Partition function of an Ising spin glass on a Möbius ladder of 5 rungs

Spins σ = ±1 on sites a to j have H = −ΣJσσ′ over 15 bonds.
J = 1: af, bg, cd, ij
J = −1: ab, aj, bc, ch, de, di, ef, ej, fg, gh, hi
Bound ln Z at kT = 2.

Bounds are rounded outwards (lower ones down, upper ones up), and the gaps between them come from the printed numbers.

As a trial state, keep only the tree ab, af, bg, cd, de, ef, gh, hi, ij. Correlations multiply along it, with t = tanh(1/2) = 0.4621, so the other bonds' J⟨σσ⟩ are: aj via bghi, t⁵; bc via afed, t⁵; ch via defabg, −t⁷; di via efabgh, t⁷; ej via fabghi, −t⁷; fg via ab, t³. Gibbs–Bogoliubov adds (t³ + 2t⁵ − t⁷)/T to 10 ln 2 + 9 ln cosh(1/2), so ln Z ≥ 8.080. Retuning the tree's correlations gives 8.116, with ab moving most, to −0.64.

If a random tree contains each bond with probability ρ, then H is the mean of tree models with couplings J/ρ, and convexity bounds ln Z from above. With the two trees
ab, af, bg, cd, ch, de, ef, ej, ij
af, aj, bc, ch, de, di, fg, gh, hi
equally likely, ln Z ≤ 10 ln 2 + 6 ln cosh(1) + 3 ln cosh(1/2) ≤ 9.895. Over all 1,815 spanning trees, ρ is the effective resistance: 19/33 on af, bg, ch, di, ej; 101/165 on ab, aj, bc, cd, de, ef, fg, gh, hi, ij. That gives 9.752.

Any n sites can hold Σρ ≤ n − 1, and within that limit the best ρ evens out |J|/ρ. The densest part is the whole graph, with Σ|J| = 15 for nine tree bonds. So ln Z ≤ 10 ln 2 + 9 ln cosh(5/6) ≤ 9.751, whatever the signs.

Splitting Z by the relative signs of some spins merges them into one, which feels the sum of their fields. Each line bounds one branch's ln Z with its own best ρ, after any constant ΣJσσ′/T among the merged spins.
a = e: field −b − d − 2j; 9 ln 2 + ln cosh(1) + 6 ln cosh(5/6) + ln cosh(1/2) ≤ 8.6714
a = −e: field −b + d + 2f; 9 ln 2 + ln cosh(1) + 6 ln cosh(5/6) + ln cosh(1/2) ≤ 8.6714
a = e = c: field −2b − h − 2j; 8 ln 2 + 2 ln cosh(1) + 3 ln cosh(5/6) + 2 ln cosh(1/2) ≤ 7.593
a = e = −c: field −2d + h − 2j; 8 ln 2 + 4 ln cosh(1) + 3 ln cosh(1/2) ≤ 7.641
a = −e = c: field −2b + 2d + 2f − h; 8 ln 2 + 6 ln cosh(1) + ln cosh(1/2) ≤ 8.268
a = −e = −c: field 2f + h; 8 ln 2 + ln cosh(1) + 2 ln cosh(3/4) + 4 ln cosh(1/2) ≤ 6.976
a = e = c = i: field −2b − d − 2h − j; 7 ln 2 + 3 ln cosh(1) + 3 ln cosh(1/2) ≤ 6.514
a = e = c = −i: field −2b + d − 3j; 7 ln 2 + ln cosh(3/2) + ln cosh(1) + 4 ln cosh(1/2) ≤ 6.622
a = e = −c = i: field −3d − j; 7 ln 2 + ln cosh(3/2) + 4 ln cosh(1/2) ≤ 6.188
a = e = −c = −i: field −d + 2h − 3j; 7 ln 2 + ln cosh(3/2) + ln cosh(1) + 4 ln cosh(1/2) ≤ 6.622
a = −e = c = i: field −2b + d + 2f − 2h + j; 7 ln 2 + 4 ln cosh(9/8) + 2 ln cosh(1/2) ≤ 7.221
a = −e = c = −i: field −2b + 3d + 2f − j; 7 ln 2 + ln cosh(3/2) + 3 ln cosh(1) + 2 ln cosh(1/2) ≤ 7.250
a = −e = −c = i: field −d + 2f + j; 7 ln 2 + ln cosh(1) + 5 ln cosh(1/2) ≤ 5.887
a = −e = −c = −i: field d + 2f + 2h − j; 7 ln 2 + 3 ln cosh(1) + 3 ln cosh(1/2) ≤ 6.514
The table sums Z over these branches and those of further splits, giving each its own retuned tree for the lower bound. The spins are picked greedily for the upper bound, in an untimed search. Gaps are relative to ln Z − 10 ln 2, which by enumeration is 1.684.
spins merged | ln Z ≥ | ln Z ≤ | gap | time
ae | 8.309 | 9.365 | 63% | 0.08 s
aec | 8.479 | 9.109 | 37% | 0.1 s
aeci | 8.579 | 8.776 | 12% | 0.1 s
aecig | 8.615 | 8.616 | 0.059% | 0.04 s

Of five rings of 4 bonds, afej, bchg, cdih and deji are frustrated. Enumeration gives the levels −11 (×2), −9 (×12), −7 (×44), −5 (×106), … and ln Z = 8.615. Bethe's choice ρ = 1 gives 8.733, which the bounds already show to be too high. At other temperatures, without branching, ln Z is bounded as follows.
T | tree ≥ | exact | reweighted ≤
8 | 7.00 | 7.05 | 7.13
4 | 7.21 | 7.39 | 7.70
1 | 12.18 | 12.56 | 16.01
1/2 | 22.76 | 22.80 | 30.71